One electron on the bare nuclei of C₄H₇N (SMILES CCCC#N)

The 12 nuclei of C₄H₇N are fixed by this idealized Z-matrix, in bohr and degrees:
C1
C2 C1 2.85
C3 C2 2.9 C1 112
C4 C3 2.8 C2 111 C1 180
N5 C4 2.2 C3 180
H6 C1 2.05 C2 111 C3 −60
H7 C1 2.05 C2 111 C3 60
H8 C1 2.05 C2 110 C3 180
H9 C2 2.05 C1 109 H6 180
H10 C2 2.05 C1 109 H6 60
H11 C3 2.05 C2 110 C1 60
H12 C3 2.05 C2 110 C1 −60
One nonrelativistic electron in ℝ³ has H = −½Δ − Σ Zᵢ/rᵢ in atomic units. We enclose the deepest levels of this ion, C₄H₇N³⁷⁺.

Bounds are rounded outwards (lower ones down, upper ones up). Percentages come from the printed numbers.

Near a nucleus Z, the other 11 attract by Φ + U₁ + U₂ + …, where the multipole Uₗ has the angular mean square (Mₗrˡ)²/(2l+1), so M₁ is the field. Its 1s level should be near e = −Z²/2 − Φ. Distances are shown rounded, but all sums use them unrounded.
C1: Φ = 6/2.85 + 6/4.77 + 6/7.23 + 7/9.31 + 3×1/2.05 + 2×1/4.02 + 2×1/5.23 ≈ 7.289, so e ≈ −25.289. The fields, 0.74 from C2, 0.26 from C3, 0.24 from H6, 0.24 from H7 and 7 more, combine to M₁ = 1.07; M₂ = 0.229 and M₃ = 0.200.
C2: Φ = 6/2.85 + 6/2.9 + 6/4.70 + 7/6.62 + 2×1/4.06 + 1/4.04 + 2×1/2.05 + 2×1/4.08 ≈ 8.714, so e ≈ −26.714. The fields, 0.74 from C1, 0.71 from C3, 0.27 from C4, 0.24 from H9 and 7 more, combine to M₁ = 0.766; M₂ = 0.265 and M₃ = 0.221.
C3: Φ = 6/4.77 + 6/2.9 + 6/2.8 + 7/5 + 2×1/5.25 + 1/6.54 + 2×1/4.05 + 2×1/2.05 ≈ 8.874, so e ≈ −26.874. The fields, 0.77 from C4, 0.71 from C2, 0.28 from N5, 0.26 from C1 and 7 more, combine to M₁ = 0.811; M₂ = 0.276 and M₃ = 0.233.
C4: Φ = 6/7.23 + 6/4.70 + 6/2.8 + 7/2.2 + 2×1/7.84 + 1/8.73 + 2×1/5.12 + 2×1/3.96 ≈ 8.697, so e ≈ −26.697. The fields, 1.4 from N5, 0.77 from C3, 0.27 from C2, 0.11 from C1 and 7 more, combine to M₁ = 0.282; M₂ = 1.00 and M₃ = 0.196.
N5: Φ = 6/9.31 + 6/6.62 + 6/5 + 6/2.2 + 2×1/9.95 + 1/10.6 + 2×1/6.70 + 2×1/5.97 ≈ 6.407, so e ≈ −30.907. The fields, 1.2 from C4, 0.24 from C3, 0.14 from C2, 0.069 from C1 and 7 more, combine to M₁ = 1.79; M₂ = 0.647 and M₃ = 0.269.

Cutting space into disjoint balls and their exterior, with Neumann conditions, lowers every level. For a nucleus alone in a ball of radius d, the slopes of hydrogen's regular s and p solutions at Zd give floors, in units of Z²: N (d = 0.8) has its first two levels above −0.503×49 and −0.181×49; C (d = 0.9) has its first two levels above −0.504×36 and −0.183×36; H (d = 0.6) has no level under −2.557. In C4's ball the others attract by at most Σ Z/(distance − 0.9) ≈ 6/6.33 + 6/3.80 + 6/1.9 + 7/1.3 + 2×1/6.94 + 1/7.83 + 2×1/4.22 + 2×1/3.06, which rounds up to 12.7. The exterior's potential is harmonic, so it is lowest on some ball's surface. For each ball, here are that attraction, the floors under its first two levels, and the floor under the potential on its surface.
ball | others | first | second | surface
C1 | 10.2 | −28.4 | −16.8 | −16.9
C2 | 12.2 | −30.4 | −18.8 | −18.9
C3 | 12.5 | −30.7 | −19.1 | −19.2
C4 | 12.7 | −30.9 | −19.3 | −19.4
N5 | 8.5 | −33.2 | −17.4 | −17.3
H9 (the worst H) | 11.7 | −14.3 | – | −13.4
So at most 5 levels lie under ρ = −19.4, set by C4's surface, and the ground energy is at least −33.2, against −722 for the united atom.

With that count, Temple's lower bound lies about σ²/(−19.4 − e) under the energy of a trial function with variance σ². A plain 1s has σ² ≈ M₁²/Z² + 9M₂²/2Z⁴ + 45M₃²/Z⁶. The factor 1 + Σ Uₗ(1/(lZ²) + r/((l+1)Z)), over l ≤ L, cancels those multipoles and gains about 9M₁²/4Z⁴ + 15M₂²/2Z⁶ + 525M₃²/8Z⁸.
C1: σ² ≈ 1.07²/36 + 0.229²/288 + 0.200²/1037 ≈ 0.032, and with every remainder bounded it is at most 0.033, costing 0.033/5.89 = 0.0056. Polarizing gains 0.0020 + 8.4×10⁻⁶ + 1.6×10⁻⁶, and leaves σ² ≤ 0.00040, 0.00011, 5.0×10⁻⁵ for L = 1, 2, 3.
C2: σ² ≈ 0.766²/36 + 0.265²/288 + 0.221²/1037 ≈ 0.017, and with every remainder bounded it is at most 0.017, costing 0.017/7.31 = 0.0023. Polarizing gains 0.0010 + 1.1×10⁻⁵ + 1.9×10⁻⁶, and leaves σ² ≤ 0.00034, 7.8×10⁻⁵, 1.8×10⁻⁵ for L = 1, 2, 3.
C3: σ² ≈ 0.811²/36 + 0.276²/288 + 0.233²/1037 ≈ 0.019, and with every remainder bounded it is at most 0.019, costing 0.019/7.47 = 0.0025. Polarizing gains 0.0011 + 1.2×10⁻⁵ + 2.1×10⁻⁶, and leaves σ² ≤ 0.00036, 8.8×10⁻⁵, 2.0×10⁻⁵ for L = 1, 2, 3.
C4: σ² ≈ 0.282²/36 + 1.00²/288 + 0.196²/1037 ≈ 0.0057, and with every remainder bounded it is at most 0.0060, costing 0.0060/7.30 = 0.00082. Polarizing gains 0.00014 + 0.00016 + 1.5×10⁻⁶, and leaves σ² ≤ 0.0037, 9.7×10⁻⁵, 4.6×10⁻⁵ for L = 1, 2, 3.
N5: σ² ≈ 1.79²/49 + 0.647²/534 + 0.269²/2614 ≈ 0.066, and with every remainder bounded it is at most 0.067, costing 0.067/11.5 = 0.0058. Polarizing gains 0.0030 + 2.7×10⁻⁵ + 8.2×10⁻⁷, and leaves σ² ≤ 0.0013, 0.00013, 8.7×10⁻⁵ for L = 1, 2, 3.

Lehmann's method treats the 5 functions together: if (H−λ)(H−ρ) is negative on the span of m of them, m levels lie between λ and ρ. Terms between sites are bounded by Cauchy–Schwarz. This and Ritz's upper bounds take 0.7 s of interval arithmetic. The table has each level's enclosure without polarization, its widths before rounding as L grows, and the best enclosure.
level | near | L=0 | widths at L=1, 2, 3 | best | width/Φ
1 | N5 | [−30.9126, −30.9067] | 0.0001, 1×10⁻⁵, 7×10⁻⁶ | [−30.909770, −30.909762] | 0.0001%
2 | C3 | [−26.8767, −26.8741] | 5×10⁻⁵, 1×10⁻⁵, 5×10⁻⁶ | [−26.875265, −26.875259] | 7×10⁻⁵%
3 | C2 | [−26.7164, −26.7140] | 5×10⁻⁵, 1×10⁻⁵, 3×10⁻⁶ | [−26.715133, −26.715129] | 5×10⁻⁵%
4 | C4 | [−26.69778, −26.69695] | 0.0005, 2×10⁻⁵, 1×10⁻⁵ | [−26.697270, −26.697259] | 0.0001%
5 | C1 | [−25.2944, −25.2888] | 7×10⁻⁵, 2×10⁻⁵, 9×10⁻⁶ | [−25.290879, −25.290870] | 0.0001%

The C levels spread over at least 1.58, from C3 up to C1. To more digits N5's e is in [−30.9067141, −30.9067140], so level 1 lies between 0.00304 and 0.00306 below it. The balls' −33.2 was 7.4% too low.